7 repelling beads joined by 8 springs

Classical beads a to g move in a plane. Each of the springs ab, ad, bc, bd, bf, de, df, fg has the energy r²/2, and each of the 21 pairs of beads adds −ln r, r being their distance. Springs can cross. Enclose the lowest energy E₀.

Bounds are rounded outwards (lower ones down, upper ones up), the best c down, and energies in other dimensions up. Gaps come from the printed bounds.

For any w > 0, −ln r ≥ m(w) − wr²/2 with m = (1 + ln w)/2, and equality at w = 1/r². Giving each pair a weight w leaves Σ m(w) plus a quadratic form in the positions, with the matrix Ω = L − L(w), where L is the springs' graph Laplacian and L(w) that of the weights. So Ω ⪰ 0 proves E₀ ≥ Σ m(w).

Equal weights. The degrees are 2, 4, 1, 4, 1, 3, 1, and det(λ − L) = λ(λ² − 6λ + 4)(λ⁴ − 10λ³ + 32λ² − 38λ + 14). Its lowest nonzero root, 0.6837, must cover the eigenvalue 7w of L(w), so w = 0.09767 (rounded down) and E₀ ≥ −13.93.

Paths. There are 8, 9, 4 pairs at graph distances D = 1, 2, 3. Try w = c/D². By Cauchy–Schwarz a pair's r² is at most D times the sum of r² along a shortest path, so it loads each spring there by c/D, shared equally among such paths. The loads, divided by c, are
bc de: 1 + 3/2 + 2/3 = 3.1667
fg: 1 + 2/2 + 3/3 = 3
bf df: 1 + (5/2)/2 + (3/2)/3 = 2.75
bd: 1 + 2/2 + 1/3 = 2.3333
ab ad: 1 + (3/2)/2 + (1/2)/3 = 1.9167
Loads up to 1 keep Ω ⪰ 0, so c ≈ 0.3158. The unrounded c gives m ≈ −0.0763, −0.7695, −1.1750 and E₀ ≥ −12.24. Testing Ω directly allows c = 0.3859, for −10.14.

Free weights. E is convex in the Gram matrix of the beads, so its minimum in 6 dimensions is easy to find, and its unrounded distances give the best w, here rounded down.
pairs | D | r | w | m
ab ad | 1 | 1.274 | 0.615 | 0.2569
bc de | 1 | 1.834 | 0.297 | −0.1070
bd | 1 | 1.501 | 0.443 | 0.0929
bf df | 1 | 1.688 | 0.351 | −0.0235
fg | 1 | 1.753 | 0.325 | −0.0620
ac ae | 2 | 2.580 | 0.15 | −0.4486
af | 2 | 2.541 | 0.154 | −0.4354
be cd | 2 | 3.306 | 0.0914 | −0.6963
bg dg | 2 | 3.350 | 0.0891 | −0.7090
cf ef | 2 | 3.213 | 0.0968 | −0.6676
ag | 3 | 4.294 | 0.0542 | −0.9575
ce | 3 | 5.041 | 0.0393 | −1.1183
cg eg | 3 | 4.515 | 0.049 | −1.0080
Ω has the diagonal 0.262, 2.114, 0.277, 2.114, 0.277, 1.625, 0.345, and exact elimination finds only the positive pivots 0.262, 1.55, 0.04, 0.696, 0.002, 0.004. So E₀ ≥ −9.287. Weights of 14 digits (<0.01 s) give −9.274202, and with the best of 150 descents in 2D,
−9.274202 ≤ E₀ ≤ −9.274201.

Relative to the spring energy, which the virial theorem fixes at 10.5, the gap is 44% with equal weights, 28% with paths, 8.2% with the best c and under 0.0001% with free weights. The relaxed optimum spans 2 dimensions (numerically), with Σx² = 13.8, 13.4 along its principal axes. In 1D the best found is −5.963.